Ground-state bootstrap of a circuit of four Josephson junctions on three islands

Superconducting islands 1, 2 and 3 and the ground, 0, are joined by the junctions 1–0, 1–2 (two pairs at a time), 1–3 (flux phase π) and 3–0. A junction of the default area, 1, has capacitance C and Josephson energy 10, in units of e²/2C. A further capacitance C joins each of 1–2 and 2–3. H = 4nᵀc⁻¹n + V, where c is the capacitance matrix in units of C, nⱼ = −i ∂/∂φⱼ counts Cooper pairs, with no cut-off, and
  V = −10 cos φ₁ − 10 cos φ₃ + 10 cos(φ₁ − φ₃) − 10 cos(2φ₁ − 2φ₂).
Bound the ground energy E₀ on both sides.

Bounds are rounded outwards (lower ones down, upper ones up). Gaps and growth factors come from the printed numbers.

Here c = [4, −2, −1; −2, 3, −1; −1, −1, 3], so the charging energy is (32n₁² + 56n₁n₂ + 40n₁n₃ + 44n₂² + 48n₂n₃ + 32n₃²)/13. The ground state is invariant under φ₂ → φ₂ + π and (φ₁, φ₂, φ₃) → (−φ₁, −φ₂, −φ₃). For an angle θ, write i[H, θ] = 2κm with [θ, m] = i, and V′ = i[m, V]. The stationarity of m sin tθ is the recursion 2κt⟨m cos tθ m⟩ = ⟨V′ sin tθ⟩ − ½κt³⟨cos tθ⟩. For instance, at t = 1:
  θ = 2φ₁ − 2φ₂: κ = 80/13, m = 0.1n₁ − 0.4n₂ − 0.1n₃, V′ = sin φ₁ − sin φ₃ − 2 sin(φ₁ − φ₃) + 10 sin(2φ₁ − 2φ₂)
    ⟨m cos θ m⟩ = (130 + 13⟨cos(φ₁ − 2φ₂)⟩ − 80⟨cos(2φ₁ − 2φ₂)⟩ − 26⟨cos(φ₁ − 2φ₂ + φ₃)⟩ − 13⟨cos(3φ₁ − 2φ₂)⟩ + 13⟨cos(2φ₁ − 2φ₂ + φ₃)⟩ − 13⟨cos(2φ₁ − 2φ₂ − φ₃)⟩ + 26⟨cos(3φ₁ − 2φ₂ − φ₃)⟩ − 130⟨cos(4φ₁ − 4φ₂)⟩)/320
  θ = φ₁: κ = 32/13, m = n₁ + 0.875n₂ + 0.625n₃, V′ = 10 sin φ₁ + 6.25 sin φ₃ − 3.75 sin(φ₁ − φ₃) + 2.5 sin(2φ₁ − 2φ₂)
    ⟨m cos θ m⟩ = (520 − 128⟨cos φ₁⟩ − 195⟨cos φ₃⟩ − 520⟨cos 2φ₁⟩ − 325⟨cos(φ₁ + φ₃)⟩ + 325⟨cos(φ₁ − φ₃)⟩ + 195⟨cos(2φ₁ − φ₃)⟩ + 130⟨cos(φ₁ − 2φ₂)⟩ − 130⟨cos(3φ₁ − 2φ₂)⟩)/512

For a real periodic F, H is the local energy ε = (H exp F)/exp F plus a positive form in the operators ∂ⱼ − ∂ⱼF. Take
  F = 1.1 cos φ₁ + 1.1 cos φ₃ − 1.2 cos(φ₁ − φ₃) + 0.8 cos(2φ₁ − 2φ₂)
  ∂₁F = −1.1 sin φ₁ + 1.2 sin(φ₁ − φ₃) − 1.6 sin(2φ₁ − 2φ₂)
  ∂₂F = 1.6 sin(2φ₁ − 2φ₂)
  ∂₃F = −1.1 sin φ₃ − 1.2 sin(φ₁ − φ₃)
  ε = (−2040 − 1974 cos φ₁ − 1974 cos φ₃ + 484 cos 2φ₁ + 605 cos(φ₁ + φ₃) + 1925 cos(φ₁ − φ₃) + 484 cos 2φ₃ − 396 cos(2φ₁ − φ₃) − 396 cos(φ₁ − 2φ₃) − 176 cos(φ₁ − 2φ₂) + 432 cos(2φ₁ − 2φ₃) − 1650 cos(2φ₁ − 2φ₂) + 384 cos(φ₁ − 2φ₂ + φ₃) + 176 cos(3φ₁ − 2φ₂) − 176 cos(2φ₁ − 2φ₂ + φ₃) + 176 cos(2φ₁ − 2φ₂ − φ₃) − 384 cos(3φ₁ − 2φ₂ − φ₃) + 640 cos(4φ₁ − 4φ₂))/325
A sum of squares proves ε ≥ −17.5, so E₀ ≥ −17.5. With more harmonics,
  F = 1.06 cos φ₁ + 1.06 cos φ₃ + 0.06 cos(φ₁ + φ₃) − 1.08 cos(φ₁ − φ₃) + 0.94 cos(2φ₁ − 2φ₂) − 0.05 cos(4φ₁ − 4φ₂)
  ε = (−53677 − 53531 cos φ₁ − 53531 cos φ₃ + 11236 cos 2φ₁ + 17945 cos(φ₁ + φ₃) + 51005 cos(φ₁ − φ₃) + 11236 cos 2φ₃ + 2067 cos(2φ₁ + φ₃) − 8586 cos(2φ₁ − φ₃) + 2067 cos(φ₁ + 2φ₃) − 8586 cos(φ₁ − 2φ₃) − 4982 cos(φ₁ − 2φ₂) + 117 cos(2φ₁ + 2φ₃) + 8748 cos(2φ₁ − 2φ₃) − 29550 cos(2φ₁ − 2φ₂) + 10152 cos(φ₁ − 2φ₂ + φ₃) + 4982 cos(3φ₁ − 2φ₂) − 4982 cos(2φ₁ − 2φ₂ + φ₃) + 4982 cos(2φ₁ − 2φ₂ − φ₃) − 10152 cos(3φ₁ − 2φ₂ − φ₃) + 530 cos(3φ₁ − 4φ₂) + 12090 cos(4φ₁ − 4φ₂) − 1080 cos(3φ₁ − 4φ₂ + φ₃) − 530 cos(5φ₁ − 4φ₂) + 530 cos(4φ₁ − 4φ₂ + φ₃) − 530 cos(4φ₁ − 4φ₂ − φ₃) + 1080 cos(5φ₁ − 4φ₂ − φ₃) − 4700 cos(6φ₁ − 6φ₂) + 250 cos(8φ₁ − 8φ₂))/8125
Now ε ≥ −16.6, so E₀ ≥ −16.6.

At level L, an operator O combines products of up to L of V's exponentials, and of up to L − 1 with one nⱼ. Every state has ⟨O†O⟩ ≥ 0, and the ground state is stationary and has ⟨O†[H, O]⟩ ≥ 0 too. The least and greatest ⟨H⟩ that they allow bound E₀, by exactly checked semidefinite duals. The gap is from the lower bound to the best trial energy, relative to the zero-point energy, E₀ − min V ≈ 10.2.

L | operators | lower, from ⟨O†O⟩ alone | lower | upper | gap | seconds
1 | 12 | −16.97 | −16.37 | none | 0.15 | 0.08
2 | 62 | −15.07 | −14.886 | −12.30 | 0.0049 | 5

Trial states give E₀ ≤ −9.54 (a product state) and E₀ ≤ −14.836 (all |nⱼ| ≤ 13). With constraints left out at level 2:

restriction | lower | distance from the best trial energy grows by
only multiples of one term's angle | −14.95 | ×2.3
⟨O†[H, O]⟩ ≥ 0 only at level 1, stationarity kept | −15.05 | ×4.3
no product of two exponentials | −15.17 | ×6.7
no new operator uses φ₁ − φ₃ | −15.02 | ×3.7
no new operator uses φ₃ | −15.03 | ×3.9

The constraints bound other means too. The last two columns are uncertified.

mean of | certified at level 2, with ⟨H⟩ ≤ the trial energy | an optimum of ⟨O†O⟩ ≥ 0 at level 1 | product state
cos φ₁ | [0.27, 0.43] | 0.41 | 0.56
cos(2φ₁ − 2φ₂) | [0.697, 0.732] | 0.73 | 0.21
cos(φ₁ − φ₃) | [−0.53, −0.41] | −0.48 | −0.20
cos φ₃ | [0.27, 0.43] | 0.41 | 0.44
n₁² | [1.84, 2.11] | 1.44 | 0.89
n₁n₂ | [−1.49, −1.27] | −1.04 | 0 within 10⁻⁴
n₃² | [0.62, 0.85] | 0.52 | 0.57

The harmonic approximation min V + ½Σω, with min V ≈ −25 and ω ≈ 4.81, 6.32, 11.30, gives −13.785, which is provably too high.